The lowest G level of three bosons on a centre of charge 6, by projecting the repulsion

Three identical spinless bosons of unit mass and charge −1 move around a fixed charge Z = 6. In the continuum and in atomic units, H = Σᵢ(pᵢ²/2 − 6/rᵢ) + Σᵢ<ⱼ 1/rᵢⱼ. The sector G has L = 4 and even parity, with multiplets at E₁ ≤ E₂ ≤ …. Enclose E₁.

Bounds and ranges are rounded outwards (lower ends down, upper ends up), with the blocks' levels rounded down. The shares kept and each step's gap come from the printed numbers.

Without repulsion the orbitals lie at −18/n², and G begins with 1s²5g at −36.72; 1s²6g at −36.5. So E₁ ≥ −36.72. As Z → ∞ the lowest level becomes 1s²5g. The hydrogenic Slater integrals of 1s²5g, in units of Z, are F⁰ = 5/8 for 1s²; F⁰ = 0.04000, G⁴ = 325/3265173504 for 1s5g.

For a projector P on pair functions, Cauchy–Schwarz gives 1/r₁₂ ≥ P(P r₁₂ P)⁻¹P (Bazley). With a single function this replaces ⟨1/r₁₂⟩ by 1/⟨r₁₂⟩. At Z = 6 the three pairs of 1s²5g G are:
pair | number | ⟨1/r₁₂⟩ | ⟨r₁₂⟩ | share kept
1s² S | 1 | F⁰ = 3.750 | 0.3646 | 73%
1s5g G | 2 | F⁰ + G⁴/9 = 0.2400 | 4.590 | 91%
Summed over pairs, that keeps 3.18 of a repulsion of 4.23.

Let P cover all pairs from 1s, 5g, so that a boson outside this set feels no repulsion. Lower all omitted orbitals of each l to the first of them, written for instance ≥6g (Fox). This comparison Hamiltonian splits into blocks. The inner block, with all three in the set, has four states, starting at −33.542. The others have infinitely degenerate levels. Here are the lowest few, one for each symmetry of the core, which is named by its largest component:
1s² S + ≥6g: −33.258 − 18/36 ≥ −33.758
1s + ≥2p, ≥4f: −18.000 − 18/4 − 18/16 ≥ −23.625
The first undercuts −33.542, so E₁ ≥ −33.758.

Next we add hydrogenic shells or compact orbitals r^(l+j) exp(−12r), j = 0, 1, …, whose one-boson levels are also replaced by lower bounds. Compact (1,1) means one s and one p in all. At each step E₁ lies above the lesser of the two block columns, and below full CI in the same orbitals, all verified in interval arithmetic. Gaps are relative to 3.995, the best CI energy's rise above −36.72, and times leave out the integrals and the other moves.
step | added | states | inner block's lowest level | lowest other block | CI | gap | seconds | other moves tried, and their gaps
1 | 1s, 5g | 4 | −33.542 | S + ≥6g at −33.758 | −32.489 | 32% | 0.04 | –
2 | compact (1,1) | 9 | −32.992 | S + ≥6g at −33.208 | −32.554 | 16% | 0.01 | 6g–7g: 25%
3 | 6g–7g | 72 | −33.028 | S + ≥8g at −32.990 | −32.634 | 9.9% | 0.02 | compact (2,2,1): 10%
4 | compact (2,2,1) | 151 | −32.855 | S + ≥8g at −32.816 | −32.699 | 3.9% | 0.04 | 8g: 9.9%
5 | compact (3,3,2,1) | 358 | −32.805 | S + ≥8g at −32.767 | −32.719 | 2.2% | 0.2 | 8g: 3.9%
6 | compact (5,4,3,2) | 792 | −32.785 | S + ≥8g at −32.747 | −32.724 | 1.5% | 0.1 | 8g: 2.2%
7 | compact (7,6,5,4,3) | 4085 | −32.767 | S + ≥8g at −32.729 | −32.725 | 1.1% | 0.3 | 8g: 1.5%
8 | 8g | 4831 | −32.767 | S + ≥9g at −32.670 | −32.725 | 1.1% | 0.4 | –
Step 3 moves the limiting block's ≥6g to ≥8g, worth 18(1/36 − 1/64) = 0.219, and the bound, now set by the inner block, gains 0.180. Thus −32.767 ≤ E₁ ≤ −32.725, from step 8.

These diagnostics are uncertified, and use unrounded values. The last CI state's repulsion of 3.76 comes mainly from the pair symmetries below. The fourth column is the share that the projection misses in each step's own CI state. The last is how far the lowest inner level, whichever state that then is, falls if this symmetry's repulsion is dropped.
symmetry | pairs | repulsion | missed at steps 1–8 | fall
S | 1.00 | 3.44 | 27%, 6.5%, 6.5%, 3.0%, 2.1%, 1.7%, 1.2%, 1.2% | 3.55
G | 2.00 | 0.319 | 9.2%, 9.2%, 0.14%, 0.15%, 0.15%, 0.15%, 0.15%, 0.15% | 0.399
In all 0.040 is missed, 99% of it in S pairs, against a last gap of 0.042. Traces aside, the CI state (in brackets, the inner block's) has 1.999 (1.999) s and 1.000 (1.000) g bosons, and in unscreened orbitals it includes 63% (64%) 1s²5g and 36% (35%) 1s²6g.

The G continuum starts at the lowest S level of two bosons, which a separate calculation puts in [−32.407, −32.406]. So E₁ is bound by 0.318 to 0.361. With the inner block's next level in place of its lowest, the lower bound on E₂ first clears −32.725 at step 8, with −32.670, which proves E₂ − E₁ ≥ 0.055.

Beyond first order, Δ = E₁ + (51/50)Z² − 0.70500Z lies in [−0.277, −0.235]. Projection and CI at other charges give:
Z = 4 (1s, 5g–10g + 25 compact): E₁ in [−13.759, −13.735], Δ in [−0.259, −0.235]
Z = 10 (1s, 5g–7g + 25 compact): E₁ in [−95.265, −95.184], Δ in [−0.315, −0.234]